Free energy of the spin-½ Heisenberg ferromagnet on the bilayer kagome lattice with two types of bond at T = 3

The infinite bilayer kagome lattice has sites A to F in each cell (x,y). With a bare letter meaning cell 0, the bonds of type 1 are the translates of A–C, A–C(−1,0), A–E, A–E(0,−1), B–D, B–D(−1,0), B–F, B–F(0,−1), C–E, C–E(1,−1), D–F and D–F(1,−1); those of type 2 are the translates of A–B, C–D and E–F. Each site has Pauli matrices σ = (X, Y, Z), and H is the sum of −σᵢ·σⱼ over bonds of type 1 and −(1/2) σᵢ·σⱼ over bonds of type 2. Bound f = −T ln tr e^(−H/T) per site.

Bounds are rounded outwards (lower ones down, upper ones up). Gaps and their scale Δ come from the printed numbers, and Δ is rounded up.

Cover the lattice with copies of a tile of N sites. The product of their Gibbs states gives Nf ≤ −T ln tr e^(−H_tile/T) + ⟨cut bonds⟩ (Gibbs–Bogoliubov). For a lower bound, put bonds related by H's symmetries in one class, and divide each coupling in the tile by the share of its class that the tiles keep. H is then the mean of that tiling's symmetric images, and as f is concave in H, Nf is at least the scaled tile's free energy.

The tile 1 = A, 2 = B, 3 = C, 4 = D, 5 = E, 6 = F has these levels.
total spin 0: (5 − 4√10)/2, 9/2, 13/2 (×2), (5 + 4√10)/2
total spin 1: (1 − 4√6)/2, 1/2 (×4), (1 + 4√6)/2, 13/2 (×3)
total spin 2: −11/2, −3/2 (×2), 1/2 (×2)
total spin 3: −15/2
The trace is 7e^(5/2) + 5e^(11/6) + 3e^(1.47) + e^(1.27) + 10e^(1/2) + … ≈ 170.27, and the cut bonds average zero, so f ≤ −2.5686. Scaling 1–3, 2–4, 1–5, 3–5, 2–6, 4–6 by 2 makes the trace 7e^(9/2) + 5e^(23/6) + 3e^(3.42) + e^(3.22) + 10e^(1/2) + … ≈ 1013.2, so f ≥ −3.4605.

These are the bounds from the tiles found to keep the most squared coupling, with times that leave out that search.
N | bonds kept | f ≥ | f ≤ | time
6 | 9 of 15 | −3.4605 | −2.5686 | 0.03 s
12 | 20 of 30 | −3.3060 | −2.6228 | 3 s

Now order the sites by y, then x, then letter. Give each a shield, a few earlier sites, and let h be its bonds to earlier sites. By strong subadditivity, f is at least the mean over sites of ⟨h⟩ − T[S(site and shield) − S(shield)]. Each term alone is at least −T ln λmax(R), where R is e^(−h/T) traced over the site.
A has the earlier neighbours C(−1,0), E(0,−1), and R has eigenvalues 2.000, 2.773 (×3). Its shield then grows by E(1,−1), D(−1,0), F(0,−1), F(1,−1).
B has the earlier neighbours A, D(−1,0), F(0,−1), and R has eigenvalues 2.075 (×2), 2.435 (×2), 3.082 (×4). Its shield then grows by F(1,−1), E(1,−1), F(−1,0).
C has the earlier neighbours A, E(1,−1), and R has eigenvalues 2.000, 2.773 (×3). Its shield then grows by B, F(1,−1), E(2,−1), F(2,−1).
D has the earlier neighbours C, B, F(1,−1), and R has eigenvalues 2.075 (×2), 2.435 (×2), 3.082 (×4). Its shield then grows by F(2,−1), A, E(1,−1).
E has the earlier neighbours C, A, and R has eigenvalues 2.000, 2.773 (×3). Its shield then grows by D, B, E(−1,0), F(−1,0).
F has the earlier neighbours E, D, B, and R has eigenvalues 2.075 (×2), 2.435 (×2), 3.082 (×4). Its shield then grows by F(−1,0), E(−1,0), F(2,−1).
So −(1/2) ln(2.773 × 3.082 × 2.773 × 3.082 × 2.773 × 3.082) gives f ≥ −3.22. The Markov entropy decomposition instead minimizes that mean over density matrices that agree wherever their images under H's symmetries overlap, with shields grown to k sites. Its gap to the best tiling's f ≤ −2.6228 is given relative to Δ = 0.921, the most that the best lower bound lets f lie below −T ln 2.
k | unknown averages | f ≥ | gap/Δ | time
2 | 10 | −3.1740 | 60% | 0.5 s
3 | 21 | −3.0839 | 50% | 0.6 s
4 | 88 | −3.0318 | 44% | 2 s
5 | 387 | −3.0112 | 42% | 9 s
6 | 1467 | −3.0003 | 41% | 55 s

These are some uncertified averages in the density matrices that attain those bounds, with a dash where none of them holds the sites.
average | k = 2 | k = 3 | k = 6
⟨XX⟩ on A, C | 0.279 | 0.276 | 0.253
⟨XX⟩ on A, B | 0.269 | 0.220 | 0.159
⟨ZZ⟩ on A, E(1,−1) | 0.333 | 0.276 | 0.134
⟨ZZ⟩ on C(−1,0), E(1,−1) | – | 0.318 | 0.108
⟨ZZ⟩ on E(0,−1), E(1,−1) | – | 0.318 | 0.093
⟨ZZ⟩ on A, D(−1,0) | 0.317 | 0.224 | 0.115
⟨ZZ⟩ on E(1,−1), B | – | 0.307 | 0.083

With translations as the only lattice symmetry, k = 4 gives −3.0531. For comparison, the high-temperature series −T ln 2 − (51/16)T⁻¹ + (1/16)T⁻² + (1121/128)T⁻³ is no bound. It is set beside the bounds on f here.
T | k = 4 ≥ | tiles ≤ | series
12 | −8.581 | −8.475 | −8.578
6 | −4.673 | −4.463 | −4.648
3 | −3.032 | −2.622 | −2.811
3/2 | −2.537 | −1.875 | −0.542
3/4 | −2.387 | −1.601 | 16.101